Bounds on the magnetization curve of the spin-1/2 Heisenberg antiferromagnet on the bond-decorated trellis lattice, J = (1, 1/3, 1/2)

Spins 1/2 sit on the infinite trellis lattice with an extra site on every bond. Its 2D cell has seven sites (A1, A2, B1, B2, C1, C2, D), and B2(1,0) is B2 shifted by (1,0) cells. Each cell's ten bonds form three symmetry classes:
class 1, J₁ = 1: A1–B2, A1–B2(1,0), A2–B1, A2–B1(−1,0) (making chains)
class 2, J₂ = 1/3: A1–C1, A1–C2, A2–C1, A2–C2(−1,0) (making chains)
class 3, J₃ = 1/2: A1–D, A2–D(0,−1) (making three-site paths)
H = Σ J Sᵢ·Sⱼ − h Σ Sᶻᵢ counts each bond once, with ħ = 1. Bound the ground-state energy per site e at every h ≥ 0, and the field h* at which all spins become polarized.

Decimal bounds and ranges are rounded outwards (lower ends down, upper ends up). Gaps and the trial energy's size come from the rounded bounds.

Let c₁, c₂, c₃ be the mean of ⟨S·S⟩ over each class, and m that of ⟨Sᶻ⟩, which by site letter is m = (2/7)m(A) + (2/7)m(B) + (2/7)m(C) + (1/7)m(D). Then e = (4/7)c₁ + (4/21)c₂ + (1/7)c₃ − hm. A piece with total spin T has Tᶻ ≤ T, so any rising line under its levels, plotted against T, is an operator inequality in Tᶻ. Averaged over the piece's symmetry copies, it holds for these means in any state. S₁, S₂, … are a piece's spins as listed, and a sum of spins shares its letter with its quantum number.

The bond A1–B2 has levels −3/4, 1/4 at T = 0, 1, so c₁ ≥ max[−3/4, m(A) + m(B) − 3/4].
The bond A1–C1 likewise gives c₂ ≥ max[−3/4, m(A) + m(C) − 3/4].
The bond A1–D likewise gives c₃ ≥ max[−3/4, m(A) + m(D) − 3/4].
(a) On the three-arm star {A1, B2, C1, B2(1,0)}, K = S₂+S₃+S₄ and T = S₁+K give S₁·K = (1/2)T(T+1) − (1/2)K(K+1) − 3/8. Its lowest level for each T is −3/4, −5/4, 3/4 at T = 0, 1, 2, and Tᶻ averages to m(A) + 2m(B) + m(C). So
  2c₁ + c₂ ≥ max[−5/4, 2m(A) + 4m(B) + 2m(C) − 13/4].
(b) On the two-arm star {A1, B2, D}, K = S₂+S₃ and T = S₁+K give S₁·K = (1/2)T(T+1) − (1/2)K(K+1) − 3/8. Its lowest level for each T is −1, 1/2 at T = 1/2, 3/2, and Tᶻ averages to m(A) + m(B) + m(D). So
  c₁ + c₃ ≥ max[−1, (3/2)m(A) + (3/2)m(B) + (3/2)m(D) − 7/4].
(c) The three-arm star {A1, C1, C2, D} has the levels of (a), and Tᶻ averages to m(A) + 2m(C) + m(D). So
  2c₂ + c₃ ≥ max[−5/4, 2m(A) + 4m(C) + 2m(D) − 13/4].
(d) The two-arm star {A1, B2, B2(1,0)} has the levels of (b), and Tᶻ averages to m(A) + 2m(B). So
  2c₁ ≥ max[−1, (3/2)m(A) + 3m(B) − 7/4].

Minimizing e under these, with c₁ ≤ 1/4, c₂ ≤ 1/4, c₃ ≤ 1/4, |m(A)| ≤ 1/2, |m(B)| ≤ 1/2, |m(C)| ≤ 1/2 and |m(D)| ≤ 1/2, gives a broken line:
h | optimal c₁, c₂, c₃ | optimal m(A), m(B), m(C), m(D) | e ≥
0 to 4/3 | −1/2, −1/4, −1/2 | −1/4, 3/8, 1/2, 3/8 | −17/42 − (13/56)h
4/3 to 11/6 | −1/2, −1/8, −1/2 | 0, 1/4, 1/2, 1/4 | −8/21 − (1/4)h
11/6 to 91/36 | −1/2, −1/16, −1/8 | 0, 1/4, 1/2, 1/2 | −53/168 − (2/7)h
above 91/36 | 1/4, 1/4, 1/4 | 1/2, 1/2, 1/2, 1/2 | 19/84 − (1/2)h
As e is concave in h, and its slope is at least −1/2, only the corners need proof, each by a positive combination of the inequalities:
  h = 0: e = (4/21)(2c₁ + c₂) + (1/7)(c₁ + c₃) + (1/21)c₁ ≥ −5/21 − 1/7 − 1/42 = −17/42
  h = 4/3: e = (1/21)(c₁ + c₃) + (2/21)(2c₂ + c₃ − 2m(A) − 4m(C) − 2m(D)) + (17/63)c₁ + (4/63)(4c₁ − 3m(A) − 6m(B)) ≥ −1/21 − 13/42 − 17/126 − 2/9 = −5/7
  h = 11/6: e = (1/7)(−m(C)) + (1/14)(c₁ − m(A) − m(B)) + (1/42)(2c₁ + 2c₃ − 3m(A) − 3m(B) − 3m(D)) + (2/21)(2c₂ + c₃ − 2m(A) − 4m(C) − 2m(D)) + (25/126)c₁ + (4/63)(4c₁ − 3m(A) − 6m(B)) ≥ −1/14 − 3/56 − 1/12 − 13/42 − 25/252 − 2/9 = −47/56
  h = 91/36: e = (43/126)(−m(C)) + (25/252)(−m(D)) + (17/63)(c₁ − m(A) − m(B)) + (1/42)(2c₁ + 2c₃ − 3m(A) − 3m(B) − 3m(D)) + (2/21)(2c₂ + c₃ − 2m(A) − 4m(C) − 2m(D)) + (4/63)(4c₁ − 3m(A) − 6m(B)) ≥ −43/252 − 25/504 − 17/84 − 1/12 − 13/42 − 2/9 = −523/504

Trial states give upper bounds. In the cone state the spins have azimuth 0° at A1, 0° at A2, 180° at B1, 180° at B2, 180° at C1, 180° at C2, 180° at D in every cell, and one polar angle θ. So e ≤ −(19/84) sin²θ + (19/84) cos²θ − (1/2)h cos θ, which is least at cos θ = (21/38)h, up to 1.
State 1 has A1 and A2 down and the rest up: c₁ = −1/4, c₂ = −1/4, c₃ = −1/4 and m = 3/14, so e ≤ −19/84 − (3/14)h.
State 2 has all spins up: c₁ = 1/4, c₂ = 1/4, c₃ = 1/4 and m = 1/2, so e ≤ 19/84 − (1/2)h.

The pieces are added one at a time below. Gaps are relative to 0.2261, the size of the trial energy at h = 0. The last column is what the inequalities allow once e is at most the trial energy, before that is rounded.
h | e ≥ from bonds | with (a) | with (b) | with (c) | with (d) | e ≤ | gap | m over its saturated value
0 | −0.6786 | −0.4881 | −0.4167 | −0.4167 | −0.4048 | −0.2261 (state 1) | 79% | ≤ 0.65
0.5 | −0.7858 | −0.5953 | −0.5298 | −0.5290 | −0.5209 | −0.3333 (state 1) | 83% | ≤ 0.70
1 | −0.8929 | −0.7024 | −0.6548 | −0.6514 | −0.6370 | −0.4404 (state 1) | 87% | 0.07 to 0.79
1.5 | −1.0000 | −0.8096 | −0.7798 | −0.7739 | −0.7560 | −0.5476 (state 1) | 92% | 0.19 to 0.96
2 | −1.1072 | −0.9405 | −0.9227 | −0.9072 | −0.8870 | −0.7738 (state 2) | 50% | 0.36 to 1.00
2.5 | −1.2143 | −1.0834 | −1.0655 | −1.0429 | −1.0298 | −1.0238 (state 2) | 2.7% | 0.55 to 1.00

Above h = 91/36 the lower bound equals the polarized state's energy, so h* ≤ 91/36. The cone is lower than that state up to h = 38/21. Small tilts εu, with u = 7, 7, −5, −5, −1, −1, −2 on A1, A2, B1, B2, C1, C2, D, do better. As Σ(uᵢ − uⱼ)² is 576, 256 and 162 by class, they change a cell's energy by ε²/2 times hΣSᵢuᵢ² − ΣJSᵢSⱼ(uᵢ − uⱼ)² = 77h − 2227/12, which is negative for h < 2227/924. So 2.410 ≤ h* ≤ 2.528.